How a Zeeman field on S polarizes the rest of SH₂Cl⁺

SH₂Cl⁺ has the mirror plane yz, with z pointing from S to Cl and the SH₂ bisector tilted by ω from −z towards +y. It has S–H = 1.37 Å, S–Cl = 2.03 Å, ∠HSH = 94° and ω = 76°. Ĥ is the Coulomb Hamiltonian of 14 electrons (20 more are frozen) in 10 orbitals: 9a′² 10a′² 3a″² 11a′² 12a′² 4a″² 13a′² of Hartree–Fock (RHF) in cc-pVDZ, and the 3 virtual combinations closest to the STO-3G space. Its rounded integrals define a finite-basis problem, not the continuum one. Energies are in Eh, with totals counted from E(RHF) = −857.863 Eh. The Fock levels are 9a′ −1.431 (53% on Cl), 10a′ −1.249, 3a″ −0.918 (52% on S), 11a′ −0.873 (50% on S), 12a′ −0.801 (57% on S), 4a″ −0.718 (94% on Cl), 13a′ −0.698 (77% on Cl), 14a′ −0.112 (51% on S), 5a″ 0.046 (53% on H) and 15a′ 0.113 (58% on H). Percentages are uncertified weights of orbitals on sets of like atoms and, below, of vectors in excitations i → a of the RHF determinant (only the largest are listed).

ψ is the lowest of 2528 ¹A′ states (in Cs), with energy E₀. Let O_b be the valence spin S_z on atom b, in Löwdin-orthogonalized projections of the valence STO-3G functions. Adding −εO_a to Ĥ, where a is S, changes ⟨O_b⟩ by εR_b to first order. Bound R_b, first when b is one of the H atoms, 1 bond away. Bounds are rounded outwards. Widths are taken from the printed bounds; other table entries, intermediate steps and diagnostics use unrounded values.

As an exception, the self-response's ratio to the uncoupled one comes from the printed numbers. Its range is rounded outwards.

R_b = 2⟨f|K⁻¹|g⟩, where K = Ĥ − E₀, and f and g are O_aψ and O_bψ, both triplets. An untimed diagonalization, then verified, supplies ψ and the gap in K ⪰ Δ for each symmetry in which f has a part:
symmetry | states | lowest state | Δ | f consists of | ‖f‖ | ‖g‖ | ⟨f, g⟩
³A′ | 3444 | 92% 13a′ → 14a′ | 0.201 | 32% 3a″ → 5a″ and 13% 11a′ → 14a′ | 0.6831 | 0.2757 | −0.1523

For any x and y, with residuals r = f − Kx and s = g − Ky, J = ⟨f, y⟩ + ⟨x, s⟩ is off by ⟨r|K⁻¹|s⟩. As ‖2K⁻¹ − 1/Δ‖ ≤ 1/Δ, R_b lies in 2J + (⟨r, s⟩ ± ‖r‖‖s‖)/Δ (Barnsley–Robinson). With x = y = 0 this is (−0.1523 ± 0.6831×0.2757)/0.201 ≈ [−1.70, 0.18]. Taking x = f/ω, with f's mean excitation energy ω = 0.459, and y likewise, gives −0.6113 + (−0.02119 ± 0.2891×0.09618)/0.201 ≈ [−0.86, −0.57]. Later rows make J stationary in larger spaces: the span of O_cψ over all atoms c, or excitations of the determinant. Widths are relative to the uncertified R_b = −0.661.
x and y | dimension | ms | 2J | centre shift | ± | R_b | relative width | R_a
x = y = 0 | 0 | 58 | 0 | −0.758 | 0.937 | [−1.70, 0.18] | 284% | [0.00, 4.65]
x ∝ f, y ∝ g | 1 | 87 | −0.611 | −0.105 | 0.138 | [−0.86, −0.57] | 44% | [2.03, 2.87]
span of all O_cψ | 2 | 80 | −0.612 | −0.099 | 0.138 | [−0.85, −0.57] | 42% | [2.06, 2.90]
singles | 12 | 200 | −0.575 | −0.328 | 0.43 | [−1.34, −0.47] | 132% | [1.98, 4.33]
up to doubles | 145 | 190 | −0.579 | −0.322 | 0.413 | [−1.32, −0.48] | 127% | [2.00, 4.27]
up to triples | 805 | 230 | −0.6596 | −0.0122 | 0.0161 | [−0.688, −0.655] | 5.0% | [2.292, 2.379]
up to quadruples | 2086 | 540 | −0.6601 | −0.0092 | 0.0112 | [−0.681, −0.658] | 3.5% | [2.294, 2.357]
up to quintuples | 3154 | 1100 | −0.6614286 | −0.0000218 | 0.0000331 | [−0.661484, −0.661417] | 0.010% | [2.29885, 2.29907]

The 2 vectors made from the correlated ψ give an interval 3.0 times narrower than the 145 excitations of the determinant.

For all atoms, beside the uncertified sum over uncoupled RHF orbitals:
b | bonds from S | ⟨f, g⟩ | uncoupled | x ∝ f, y ∝ g | span of all O_cψ | up to quintuples | first of all the trial spaces to fix the sign
S | 0 | 0.4666 | 0.775 | [2.03, 2.87] | [2.06, 2.90] | [2.29885, 2.29907] | x ∝ f, y ∝ g
Cl | 1 | −0.1620 | −0.312 | [−1.32, −0.73] | [−1.35, −0.76] | [−0.97614, −0.97597] | x ∝ f, y ∝ g
H (×2) | 1 | −0.1523 | −0.232 | [−0.86, −0.57] | [−0.85, −0.57] | [−0.661484, −0.661417] | x ∝ f, y ∝ g

The signs provably alternate with the number of bonds. By the best bounds on R_a, the self-response is 2.96 to 2.97 times the uncoupled one.